Freezing one spin at a time: a lower bound for a seven-site cluster with 10 bonds in the Hubbard model

The seven sites have one orbital each, and the 10 bonds are 1–2–3–4–5, 6–7, 1–3, 1–5, 1–6, 2–6 and 3–6. The Hamiltonian is H = −t Σ hᵢⱼ + U Σ nᵢ↑nᵢ↓, where hᵢⱼ = Σσ (c†ᵢσ cⱼσ + h.c.) hops along a bond. Here t = 1 and U = 6, so energies are in units of t.

We bound E₀, the lowest energy of this finite lattice model with four electrons, from below using only 7×7 matrices.

Bounds are rounded outwards (lower ones down, upper ones up), unless marked “about”. Gaps and percentages come from the printed numbers.

The one-electron levels are −3.301, −1.113, −0.302, 0, 1.149, 1.567 and 2, so four free electrons close a shell below a gap of 0.811. Minimizing the one-body part and the interaction separately gives about −8.83. From above, the best determinant found, which breaks spin symmetry with |n↑ − n↓| up to 0.88, gives −6.156 and a Lanczos vector of spin 0 over 441 determinants gives E₀ ≤ −6.983, a correlation energy of 0.827.

Every multiplet has a state with two electrons of each spin. Write H = H↑ + H↓, where H↑ has the up spins' one-body terms and half of the interaction. The down electrons don't move in H↑ (a Falicov–Kimball model), so its minimum is found by freezing them on two sites, raising those by 3, and filling the lowest two levels. H↓ has the same minimum. There are 21 patterns, in 13 symmetry classes, and all were bounded in interval arithmetic in <0.01 s. These are the lowest eight and the highest two. A bond is cut if just one of its ends holds a frozen electron.

frozen on | equivalent patterns | bonds cut | moving electrons there | energy ≥
{1, 7} | 2 | 5 | 0.10 | −3.8401
{2, 7} | 1 | 4 | 0.11 | −3.8079
{4, 7} | 2 | 3 | 0.07 | −3.7722
{6, 7} | 1 | 3 | 0.10 | −3.7388
{4, 5} | 1 | 2 | 0.04 | −3.6508
{2, 4} | 2 | 5 | 0.12 | −3.5823
{3, 4} | 2 | 4 | 0.12 | −3.5421
{1, 2} | 2 | 5 | 0.16 | −3.5346
{1, 6} | 2 | 6 | 0.22 | −3.2752
{2, 6} | 1 | 5 | 0.25 | −3.1940

With {1, 7} frozen, the filled levels are −2.814 and −1.026, and the next is 0.336. Before rounding, the filled levels add up to the table's first energy, so E₀ ≥ 2×(−3.8401) = −7.6802. That closes 62% of the distance from −8.83 to the upper bound and leaves 84% of the correlation energy.

Nothing yet makes the frozen and the moving electrons share one density, as the two spins do at Sᶻ = 0 in any multiplet. Adding Σ wᵢ(nᵢ↑ − nᵢ↓) to H↑ and subtracting it from H↓ leaves H unchanged, and keeps the halves mirror images. A moving electron now pays wᵢ and a frozen one −wᵢ. The table gives mean densities per spin and site for the pattern above, each rounded on its own, and tuned values of w, with w₁ = 0.

equivalent sites | frozen | moving | trial state | w
1, 3 | 1/2 | 0.20 | 0.26 | 0
2 | 0 | 0.32 | 0.25 | −0.09
4, 5 | 0 | 0.46 | 0.30 | −0.15
6 | 0 | 0.36 | 0.30 | 0.08
7 | 1 | 0.01 | 0.33 | −0.36

lowest patterns now | bonds cut | filled levels' sum ≥ | Σw over the pattern | energy ≥
{6, 7} | 3 | −3.9069 | −0.28 | −3.6269
{1, 2} | 5 | −3.7158 | −0.09 | −3.6258
{1, 7} | 5 | −3.9839 | −0.36 | −3.6239
{4, 5} | 2 | −3.9194 | −0.3 | −3.6194
{1, 3} | 6 | −3.6180 | 0 | −3.6180
{3, 4} | 4 | −3.7395 | −0.15 | −3.5895

So E₀ ≥ 2×(−3.6269) = −7.2538, and the gap shrinks by 61%, to 33% of the correlation energy. For other U and electron numbers N the same steps give:

U | N | a lowest pattern at w = 0 | bonds cut | E₀ ≥ | with tuned w | E₀ ≤ (determinant)
−4 | 4 | {4, 6} | 6 | −13.133 | −12.891 | −12.038
0.5 | 4 | {1, 7} | 5 | −8.657 | −8.542 | −8.515
2 | 4 | {1, 7} | 5 | −8.274 | −7.938 | −7.612
4 | 4 | {1, 7} | 5 | −7.925 | −7.515 | −6.789
8 | 4 | {1, 7} | 5 | −7.501 | −7.079 | −5.612
16 | 4 | {4, 7} | 3 | −7.260 | −6.737 | −4.715
6 | 2 | {7} | 1 | −6.539 | −5.899 | −5.460
6 | 6 | {2, 6, 7} | 4 | −6.157 | −5.682 | −3.993
6 | 8 | {1, 2, 3, 6} | 3 | −1.161 | 0.395 | 1.916
6 | 10 | {1, 3, 4, 5, 6} | 4 | 11.392 | 11.910 | 12.846